Band bottom of a hexagonal array of quantum dots with space group P6̄m2

A particle in the infinite continuum has H = −∇²/(4π²) + V. The cell is spanned by two unit vectors 120° apart and a perpendicular one of length 0.8. With centres in fractional coordinates, V = −0.3 in a ball of radius 0.25 centred at (0, 0, 1/2); V = −0.3 in a ball of radius 0.12 centred at (1/3, 2/3, 0); and V = 0 elsewhere. Bound its least energy E₀.

Bounds are rounded outwards (lower ones down, upper ones up), and each term in a sum's upper bound is rounded up. Percentage widths come from the printed numbers.

The balls fill f = (4π/3)×0.25³/(0.8×√3/2) ≈ 0.0944687 and (4π/3)×0.12³/(0.8×√3/2) ≈ 0.0104475 of the cell. So ⟨V⟩ ≈ −0.0314749, its variance is σ² ≈ 0.008452, and −0.3 ≤ E₀ ≤ −0.03147. Wave vectors are listed in the reciprocal basis, so exp(2πi G·r) is periodic for integers G = (h, j, l), and |G|² = (4/3)[h² + hj + j² + 1.171875l²]. The ground state is periodic, and every wave but the constant has kinetic energy t = |G|² ≥ 4/3. Temple's bound is ⟨V⟩ − σ²/(4/3 − 0.3 − ⟨V⟩) ≥ −0.03942. Capping all those t at 4/3 lowers H to 4/3 + V minus 4/3 times the projector on the constant. So E is a lower bound if 4/3 + V − E is positive, with harmonic mean at least 4/3. At E = −0.03914 that mean is 1/(0.0944687/(4/3 − 0.26086) + 0.0104475/(4/3 − 0.26086) + 0.8950838/(4/3 + 0.03914)) ≈ 1.333343.

The Fourier coefficients are V(G) = Σ V f F S, where F = 3(sin x − x cos x)/x³ at x = 2π|G| × radius, and S is the mean of exp(−2πi G·r) over the centres. Let w sum |V(G)|² over a set of equivalent G, so that by Parseval the w total σ². Off the constant, H ≥ t − 0.3, so by the Schur complement any E below 31/30 with Σ w/(t − 0.3 − E) ≤ ⟨V⟩ − E is a lower bound. Try E = −0.03534, with F and w calculated from unrounded values:

G | count | t | x | F | S | w | w/(t − 0.26466) ≤
(1, 0, 0) | 6 | 4/3 | 1.81, 0.87 | 0.707, 0.926 | 1, −0.5 − 0.866i | 0.002113 | 0.001978
(0, 0, 1) | 2 | 1.5625 | 1.96, 0.94 | 0.664, 0.914 | −1, 1 | 0.0005089 | 0.000393
(1, 0, 1) | 12 | 139/48 | 2.67, 1.28 | 0.446, 0.845 | −1, −0.5 − 0.866i | 0.002399 | 0.000912
(1, 1, 0) | 6 | 4 | 3.14, 1.51 | 0.304, 0.790 | 1, 1 | 0.0007381 | 0.000198
(2, 0, 0) | 6 | 16/3 | 3.63, 1.74 | 0.172, 0.728 | 1, −0.5 + 0.866i | 0.000107 | 0.000022
(1, 1, 1) | 12 | 5.5625 | 3.70, 1.78 | 0.153, 0.717 | −1, 1 | 5.28×10⁻⁵ | 0.000010
(0, 0, 2) | 2 | 6.25 | 3.93, 1.88 | 0.103, 0.687 | 1, 1 | 5.12×10⁻⁵ | 0.000009
(2, 0, 1) | 12 | 331/48 | 4.12, 1.98 | 0.062, 0.659 | −1, −0.5 + 0.866i | 0.000132 | 0.000020

The remaining 0.00235, or 28% of σ², has t ≥ 91/12 and adds at most 0.000322. The total, 0.003864, is under ⟨V⟩ − E ≥ 0.003865, so E₀ ≥ −0.03534, which beats −0.03914.

Now keep all waves below t = Λ, and write [g] for a function's matrix in them. Schur's bound subtracts ([V²] − [V]²)/(Λ − 0.3 − E) from [V]. Capping the kinetic energy at Λ replaces [V] by [1/(Λ + V − E)]⁻¹ − Λ + E, since a positive g is at least [1/g]⁻¹. Either way, E is a lower bound if t plus that matrix has no eigenvalue below E.

waves | Λ | Ritz (upper) | Schur | capped | width/(⟨V⟩ − E₀) | time
1 | 4/3 | −0.0314 | −0.0394 | −0.0392 | 230% | 6 ms
21 | 4 | −0.0344 | −0.0356 | −0.0355 | 32% | 8 ms
47 | 6.90 | −0.03474 | −0.03517 | −0.03516 | 12% | 16 ms
149 | 14.1 | −0.03481 | −0.03497 | −0.03497 | 4.7% | 73 ms
393 | 26.9 | −0.034858 | −0.034911 | −0.034911 | 1.6% | 0.7 s
977 | 148/3 | −0.034868 | −0.034890 | −0.034890 | 0.65% | 9.2 s

So −0.034890 ≤ E₀ ≤ −0.034868. The table's percentages take ⟨V⟩ − E₀ as 0.0033931. From 149 waves on, the width falls about as Λ^−1.6. The Ritz state has kinetic energy 0.0037, and 12% and 1.0% of its weight in the two sets of balls, which fill 9.4% and 1.0%.

Second-order perturbation theory has Σw/t ≈ 0.001585 + 0.000326 + 0.000828 + 0.000185 + 0.000020 + 0.000009 + 0.000008 + 0.000019, plus at most 0.000310. Its energy, in [−0.03477, −0.03445], is provably too high.

At other strengths:

V scaled by | ⟨V⟩ | capped, one wave | E₀ from 393 waves
−1 | 0.03147 | 0.02611 | [0.028645, 0.028688]
0.25 | −0.00787 | −0.00829 | [−0.008068, −0.008064]
1 | −0.03147 | −0.03914 | [−0.034911, −0.034858]
4 | −0.12590 | −0.34844 | [−0.2031, −0.2018]